Two electrons on a ring with a barrier

Two electrons (ħ = m = 1) move in the continuum on a ring of circumference 16, with −8 ≤ x ≤ 8, in the potential v(x) = 0.5χ[−0.25, 0.25], where χ is 1 on its interval and 0 elsewhere. They have the softened Coulomb repulsion w(r) = 2/√(r² + 0.25) along the chord r = (16/π)|sin(πΔx/16)|. E is the lowest singlet without flux. What does a flux Φ of half a quantum do?

Bounds, including those on w and one-electron levels, are rounded outwards (lower ones down, upper ones up). Tabulated gaps come from the printed numbers.

The lowest one-electron levels are:
Φ | orbital | free wavenumber | energy to first order in v | certified at least
0 | 1 | 0 | 0 + 0.016 | 0.009
0 | 2, 3 | ±(1/8)π | 0.077 + 0.016 ± 0.016 | 0.077, 0.104
0 | 4, 5 | ±(1/4)π | 0.308 + 0.016 ± 0.015 | 0.308, 0.338
½ | 1, 2 | ±(1/16)π | 0.019 + 0.016 ± 0.016 | 0.019, 0.041
Dropping w gives E ≥ 2 × 0.009 = 0.018, and w ≥ w(16/π) ≥ 0.390 raises that to 0.408.

A preliminary trial state gives E ≤ 0.52. Bazley's inequality w ≥ P[P(w + c)⁻¹P]⁻¹P − c holds for any projection P and shift c > 0. If P keeps the orbital products with energy under the cutoff 0.52 + c, all others stay at or above 0.52, and a finite matrix gives the bound. For the orbitals (1,1) alone, ⟨w⟩ ≈ 0.982 would become 1/0.6988 − 0.7 ≈ 0.731 at c = 0.7. The cutoff 1.22 keeps 25 singlets and gives 0.512. The best trial state's main configurations in the first eight orbitals have these uncertified weights.
orbitals | energy | in that matrix's lowest state | in the best trial state
(1,1) | 2 × 0.009 = 0.018 | 0.5781 | 0.5782
(2,2) | 2 × 0.077 = 0.154 | 0.2544 | 0.2544
(3,3) | 2 × 0.104 = 0.208 | 0.0923 | 0.0923
(1,3) | 0.009 + 0.104 = 0.113 | 0.0706 | 0.0706
(4,4) | 2 × 0.308 = 0.616 | 0.0015 | 0.0015
(1,5) | 0.009 + 0.338 = 0.347 | 0.0010 | 0.0010
(3,5) | 0.104 + 0.338 = 0.442 | 0.0010 | 0.0010
all others | – | 0.0011 | 0.0010

Rayleigh–Ritz gives upper bounds, and gaps are relative to w's effect, 0.495.
c | cutoff | states | lower | upper | gap | time
0.7 | 1.22 | 25 | 0.512782 | 0.512801 | 0.0038% | 30 ms
3 | 3.52 | 76 | 0.5127847 | 0.5127878 | 0.00063% | 40 ms
10 | 10.52 | 221 | 0.5127848 | 0.5127877 | 0.00059% | 90 ms
So 0.5127848 ≤ E ≤ 0.5127877. Even without w, the enclosures of the orbital energies would leave a gap of 1.9×10⁻⁶. The trial state has ⟨w⟩ ≈ 0.433 and largest natural occupations 1.259, 0.509, 0.227, 0.003.

The same method encloses the other states.
state | bound without w | main orbitals and weight | lower | upper | minus E
lowest triplet at Φ = 0 | 0.086 | (1,2), 93% | 0.5359326 | 0.5359376 | [0.0231449, 0.0231528]
lowest singlet at Φ = ½ | 0.038 | (2,2), 37% | 0.5358282 | 0.5358294 | [0.0230405, 0.0230446]
lowest triplet at Φ = ½ | 0.060 | (1,2), 93% | 0.5129032 | 0.5129103 | [0.0001155, 0.0001255]
The flux raises the ground state by between 0.0001155 and 0.0001255. The ground state is a singlet at Φ = 0 and a triplet at Φ = ½.

Other repulsions give:
w | ground state at Φ = 0 | at Φ = ½ | shift
0.2/√(r² + 0.25) | singlet [0.09469, 0.09470] | triplet [0.10936, 0.10938] | [0.01466, 0.01469]
0.5/√(r² + 0.25) | singlet [0.17538, 0.17540] | triplet [0.17984, 0.17985] | [0.00444, 0.00447]
1/√(r² + 0.25) | singlet [0.29237, 0.29239] | triplet [0.29341, 0.29342] | [0.00102, 0.00105]
3/√(r² + 0.25) | singlet [0.72718, 0.72720] | triplet [0.72721, 0.72722] | [0.00001, 0.00004]